Moment hierarchy for the spin-1/2 Heisenberg model on the doubly decorated triangular lattice, J = (1, 0.5)

Spins 1/2 sit on the infinite triangular lattice with two extra sites in a row on every bond. Its 2D cell has seven sites (A, B1 to B6), and B2(−1,0) is B2 shifted by (−1,0) cells. Each cell's nine bonds form two symmetry classes:
class 1, J₁ = 1: A–B1, A–B2, A–B3, A–B4, A–B5, A–B6 (making six-arm stars)
class 2, J₂ = 0.5: B1–B2(−1,0), B3–B5(0,1), B4–B6(−1,1) (making dimers)
H = Σ J Sᵢ·Sⱼ counts each bond once, with ħ = 1. Bound the ground-state energy per site, e.

Bounds and proved ranges are rounded outwards (lower ends down, upper ends up). Gaps and percentages come from the printed numbers.

Let c₁, c₂ be the means of ⟨S·S⟩ over each class. Then e = (6/7)c₁ + (3/14)c₂. Squares give a first bound. Their four-spin terms cancel by S×S = iS, and an unbonded pair is given its extreme S·S.
Let S be A's spin, and L₁ the sum over B1, B2, B3, B4, B5, B6. For U = −4S − 0.5 L₁ + iS×L₁ and V = 2 + S·L₁,
  0 ≤ U†·U + V² = 16 + 14S·L₁ + L₁².
On average S·L₁ = 6c₁ and L₁² ≤ 12, so 84c₁ ≥ −28.
Let S be B1's spin, and L₁ the spin of A and L₂ the spin of B2(−1,0). For U = −1.7 S − 0.3 L₁ − 0.5 L₂ + iS×(0.6 L₁ + L₂) and V = 0.9 + S·(0.6 L₁ + L₂),
  0 ≤ U†·U + V² = 2.9775 + 3.42 S·L₁ + 4.9 S·L₂ + 0.36 L₁² + 1.2 L₁·L₂ + L₂².
On average S·L₁ = c₁, S·L₂ = c₂, L₁² = 0.75, L₁·L₂ ≤ 0.25 and L₂² = 0.75, so 3.42 c₁ + 4.9 c₂ ≥ −4.2975.
Multiplying by 0.008424 and 0.04373 and adding gives e ≥ −0.42381 + R, with the remainder R = −0.00003 c₁ + 0.000009 c₂ (rounded away from zero). Since c₁ ≤ 1/4 and c₂ ≥ −3/4, R ≥ −0.00002. So e ≥ −0.4239.

Any state bounds e from above. These repeat a unit along the given cell vectors, perhaps with commuting or disjoint gates on top, so that interval arithmetic can evaluate them on the infinite lattice.
optimized unit | repeated by | e ≤
21 unentangled spins | (1,1) (1,−2) | −0.2533
21 spins with 27 commuting gates exp(−iθSᶻSᶻ), one a bond, in local axes | (1,1) (1,−2) | −0.3383
one 14-site and one 7-site cluster | (1,1) (1,−2) | −0.3241
one 14-site and one 7-site cluster joined by two 4-site, one 3-site and five 2-site gates | (1,1) (1,−2) | −0.3460

The matrix ⟨P†Q⟩ over any list of operators is positive semidefinite in every state. A ground state averaged over symmetries keeps its energy, so entries can be equated under translations and 12 point operations, and many vanish or coincide by spin symmetries and time reversal. Optimizing over the remaining entries, or moments, is a semidefinite program, whose dual certificate is verified in interval arithmetic. Lists are centred on A and B1, with 1 included, and reach is the sum of an operator's sites' distances from the centre, in bonds. For example, with A, B1, B2 as sites 0 to 2, the matrix's real part, summed over components, includes
P \ Q | S₀ | S₁ | S₂ | iS₀×S₁ | iS₀×S₂
S₀ | 3/4 | c₁ | c₁ | −c₁ | −c₁
S₁ | c₁ | 3/4 | ⟨S₁·S₂⟩ | c₁ | 0
S₂ | c₁ | ⟨S₁·S₂⟩ | 3/4 | 0 | c₁
iS₀×S₁ | −c₁ | c₁ | 0 | 3/8 − (1/2)c₁ | (1/2)⟨S₁·S₂⟩
iS₀×S₂ | −c₁ | 0 | c₁ | (1/2)⟨S₁·S₂⟩ | 3/8 − (1/2)c₁

rung | operators added (how many at each centre) | moments | e ≥ | relative gap to −0.3460 | uncertified c₁, c₂ | seconds
1 | Sᵢ to reach 1 (7+3) | 6 | −0.8036 | 132% | −0.75, −0.75 | <0.1
2 | Sᵢ to reach 6 (79+83) | 130 | −0.7602 | 120% | −0.73, −0.65 | 0.2
3 | Sᵢ·Sⱼ on bonds to reach 5 (18+18) | 164 | −0.5265 | 52% | −0.46, −0.60 | 0.2
4 | Sᵢ×Sⱼ on bonds to reach 8 (54+30) | 312 | −0.3888 | 12% | −0.33, −0.48 | 0.5
5 | rank-2 SᵢSⱼ on bonds to reach 5 (18+18) | 312 | −0.3888 | 12% | −0.33, −0.48 | 0.5
6 | products of spins two steps apart to reach 4 (81+81) | 886 | −0.3724 | 7.6% | −0.29, −0.56 | 1
7 | three-spin products to reach 3 (84+28) | 1364 | −0.3683 | 6.4% | −0.30, −0.53 | 3
8 | Sᵢ to reach 8 (163+145); Sᵢ·Sⱼ on bonds to reach 8 (54+30); Sᵢ×Sⱼ on bonds to reach 14 (156+116); rank-2 SᵢSⱼ on bonds to reach 8 (54+30); products of spins two steps apart to reach 7 (207+153); three-spin products to reach 6 (108+108) | 4477 | −0.3669 | 6.0% | −0.30, −0.53 | 65
Rank 2 is the symmetric traceless part of the tensor product, and pairs two steps apart get all three products. Three-spin products live on connected triples, as Sᵢ(Sⱼ·Sₖ) and Sᵢ·(Sⱼ×Sₖ). The levels of a two-arm star require c₁ + c₂ ≥ −1, but rungs 1, 2 and 3 have −1.50, −1.38 and −1.06. Rung 4 has −0.81.

Starting from rung 7's −0.3683, each group of operators is either dropped or extended by one shell, and the extensions' gains were used to choose rung 8:
operators | e ≥ if dropped | next reach (how many) | moments | e ≥ if extended
Sᵢ | −0.3791 | 7 (133+101) | 1641 | −0.3682
Sᵢ·Sⱼ on bonds | −0.3683 | 7 (48+28) | 1445 | −0.3683
Sᵢ×Sⱼ on bonds | −0.3755 | 9 (72+56) | 1552 | −0.3677
rank-2 SᵢSⱼ on bonds | −0.3683 | 7 (48+28) | 1445 | −0.3683
products of spins two steps apart | −0.3726 | 6 (171+141) | 1895 | −0.3680
three-spin products | −0.3724 | 5 (84+68) | 1554 | −0.3679
Dropping Sᵢ costs most, 0.0108 or 48% of that rung's gap. Of the extensions that were run, that of Sᵢ×Sⱼ on bonds gains most, 0.0006 or 2.7% of that rung's gap. Adding Sᵢ·Sⱼ on bonds gained 0.2337 at first, but none of that is lost by dropping them now.

Rung 8 raises the −0.4239 worked out above to −0.3669, with a separate certificate that isn't printed. So −0.3669 ≤ e ≤ −0.3460, which is 0.0927 to 0.1136 below the unentangled state's −0.2533. Diagonalizing 14 sites with periods (1,0) (1,−2) gives an uncertified −0.3306, which the upper bound rules out for the infinite lattice. Minimizing and maximizing a mean under rung 7 and e ≤ −0.3460 bounds it too.
symmetry-averaged mean | rung 8, uncertified | best trial state | proved range
c₁ | −0.296 | −0.295 | −0.329 to −0.243
c₂ | −0.529 | −0.435 | −0.641 to −0.301
S·S on A–B1(1,0) (2 steps) | 0.165 | not run | 0.069 to 0.214
S·S on A–A(1,0) (3 steps) | −0.072 | not run | −0.185 to 0.118
S·S on A–B1(0,1) (4 steps) | 0.032 | not run | −0.081 to 0.124
S·S on A–B1(0,−1) (4 steps) | 0.094 | not run | −0.127 to 0.225

At other values of J₂, rung 7 and a state with commuting gates, its repeating unit and angles chosen afresh for each row, give these bounds, beside the rung's uncertified means:
J₂ | e ≥ | e ≤ | relative gap | c₁ | c₂ | S·S on A–B1(1,0)
−0.1 | −0.2955 | −0.2941 | 0.48% | −0.33 | 0.23 | −0.17
0.1 | −0.2947 | −0.2904 | 1.5% | −0.33 | −0.26 | 0.14
0.3 | −0.3257 | −0.3096 | 5.2% | −0.31 | −0.45 | 0.17
0.7 | −0.4156 | −0.3750 | 11% | −0.29 | −0.57 | 0.17
0.9 | −0.4651 | −0.4179 | 11% | −0.28 | −0.59 | 0.16
1.3 | −0.5679 | −0.5164 | 10% | −0.26 | −0.61 | 0.16